How much frustration a ferromagnet on the anisotropic J₁–J₂ square lattice survives, J = (−1, −0.5, J₃)

Spins 1/2 sit on the infinite anisotropic J₁–J₂ square lattice (chains coupled by rungs and diagonals). Its 2D cell has one site (A), and A(1,0) is A shifted by (1,0) cells. Each cell's four bonds form three symmetry classes:
class 1, J₁ = −1: A–A(1,0) (making chains)
class 2, J₂ = −0.5: A–A(0,1) (making chains)
class 3, J₃ > 0: A–A(1,1), A–A(1,−1) (second neighbours, making separate nets)
H = Σ J Sᵢ·Sⱼ counts each bond once, with ħ = 1. Bound J₃*, the largest J₃ at which the fully polarized state is a ground state.

Bounds are rounded outwards (lower ones down, upper ones up). Gaps and percentages come from the printed bounds.

Let p₁, p₂, p₃ average the singlet projector Π = 1/4 − S·S by class. A cell's energy exceeds the polarized state's by p₁ + 0.5 p₂ − 2J₃p₃. Three spins obey aΠ₁₂ + bΠ₂₃ ≥ Π₁₃/(1/a + 1/b) for a, b > 0, like conductances in series. The path A–A(1,0)–A(1,1) spans a class-3 bond. Sharing each ferromagnetic coupling among that path's symmetry copies gives 1/2 to its one class-1 bond and 1/4 to its one class-2 bond. So J₃* ≥ 1/(2 + 4) = 1/6.

To test magnons of long wavelength, tilt the spins by small angles proportional to u = 0 on A, growing by 0 and 1 per cell along the axes. A bond's Π is then proportional to (Δu)², and by class Σ(Δu)² is 0, 1 and 2 × 1² = 2. So J₃* ≤ (0.5 × 1)/2 = 1/4 = 0.25.

Each of these optimized states lies below the polarized one for J₃ over its entry, by interval arithmetic.
state | J₃* ≤
two magnons over 3000 nearby relative positions, with Bloch phases (0°, 0°) per cell | 0.244
three magnons over 9000 nearby relative positions, with Bloch phases (0°, 180°) per cell | 0.244
two unentangled spins, repeated by (1,0) (0,2), with p₃ = 0.50 | 0.251
one 16-site cluster, repeated by (4,0) (1,4), with p₃ = 0.52 | 0.232
one 14-site cluster joined by three 4-site gates, repeated by (3,−2) (1,4), with p₃ = 0.53 | 0.227
A search for compact bound states of four magnons found none that beats one magnon.

Spread the coefficients of p₁ + 0.5 p₂ − 2J₃p₃ over a cluster to make an operator W, perhaps with added terms whose weights cancel over equivalent places. If W ≥ 0, then summing its symmetry copies shows that no state lies below the polarized one, so J₃* ≥ J₃. Here are six of 50 clusters tried with tuned weights, each the best trade-off of bound and simplicity in its size range, except V, picked as a weaker contrast:
I, a triangle with two of its twelve neighbours: A, A(−1,0), A(0,1), A(−1,1), A(0,−1)
II, a tetrahedron with four of its twelve neighbours: A, A(−1,0), A(0,1), A(−1,1), A(−2,0), A(−2,1), A(−1,−1), A(0,−1)
III, A with its eight neighbours and two further sites: A, A(0,1), A(0,−1), A(1,0), A(−1,0), A(0,2), A(0,−2), A(1,1), A(1,−1), A(−1,1), A(−1,−1)
IV, a class-2 bond with its ten neighbours: A, A(0,1), A(0,−1), A(0,2), A(1,0), A(−1,0), A(1,1), A(−1,1), A(1,−1), A(−1,−1), A(1,2), A(−1,2)
V, a class-3 square with seven of its 17 neighbours and two further sites: A, A(1,1), A(2,0), A(1,−1), A(1,0), A(−1,0), A(3,0), A(−2,0), A(4,0), A(−1,1), A(−1,−1), A(3,1), A(3,−1)
VI, A with its eight neighbours and six further sites: A, A(0,1), A(0,−1), A(1,0), A(−1,0), A(0,2), A(0,−2), A(1,1), A(1,−1), A(−1,1), A(−1,−1), A(1,2), A(1,−2), A(−1,2), A(−1,−2)
The table has the best J₃ at which a search by Newton's method certified each, to 0.001, with the number of free weights in brackets.
cluster | sites | equal weights | tuned weights | added pair terms | added four-site terms | gap relative to 0.227 | seconds
I | 5 | 0.184 | 0.189 (5) | none free | 0.189 (6) | 17% | 0.2
II | 8 | 0.188 | 0.208 (14) | 0.209 (20) | not run | 7.9% | 0.7
III | 11 | 0.156 | 0.213 (5) | 0.214 (9) | 0.215 (71) | 5.3% | 40
IV | 12 | 0.202 | 0.215 (6) | 0.215 (11) | not run | 5.3% | 10
V | 13 | 0.166 | 0.166 (5) | 0.166 (14) | not run | 27% | 9
VI | 15 | 0.204 | 0.216 (8) | 0.216 (20) | not run | 4.8% | 62

At J₃ = 0.21, number the sites of III from 1 to 11 and share out these weights evenly:
Π, class 1, total 1: 0.72 over 1–4, 1–5; 0.28 over 2–8, 2–10, 3–9, 3–11
Π, class 2, total 0.5: 0.24 over 1–2, 1–3; 0.04 over 2–6, 3–7; 0.22 over 4–8, 4–9, 5–10, 5–11
Π, class 3, total −0.42: −0.19 over 1–8, 1–9, 1–10, 1–11; −0.2 over 2–4, 2–5, 3–4, 3–5; −0.03 over 6–8, 6–10, 7–9, 7–11
Interval Cholesky factorization proves W ≥ 0.0013 outside the polarized multiplet, where it vanishes, so J₃* ≥ 0.21. The table's 0.213 comes from a separate certificate at that J₃, with the weights tuned to seven decimals.

The best lower bound is the table's entry for VI with tuned weights, whose certificate isn't printed. So 0.216 ≤ J₃* ≤ 0.227. Cluster VI closes 82% of the distance from 1/6 to 0.227. The softest single magnon found would put the threshold at 0.250, which the state of one 14-site cluster joined by three 4-site gates proves too high by at least 0.023.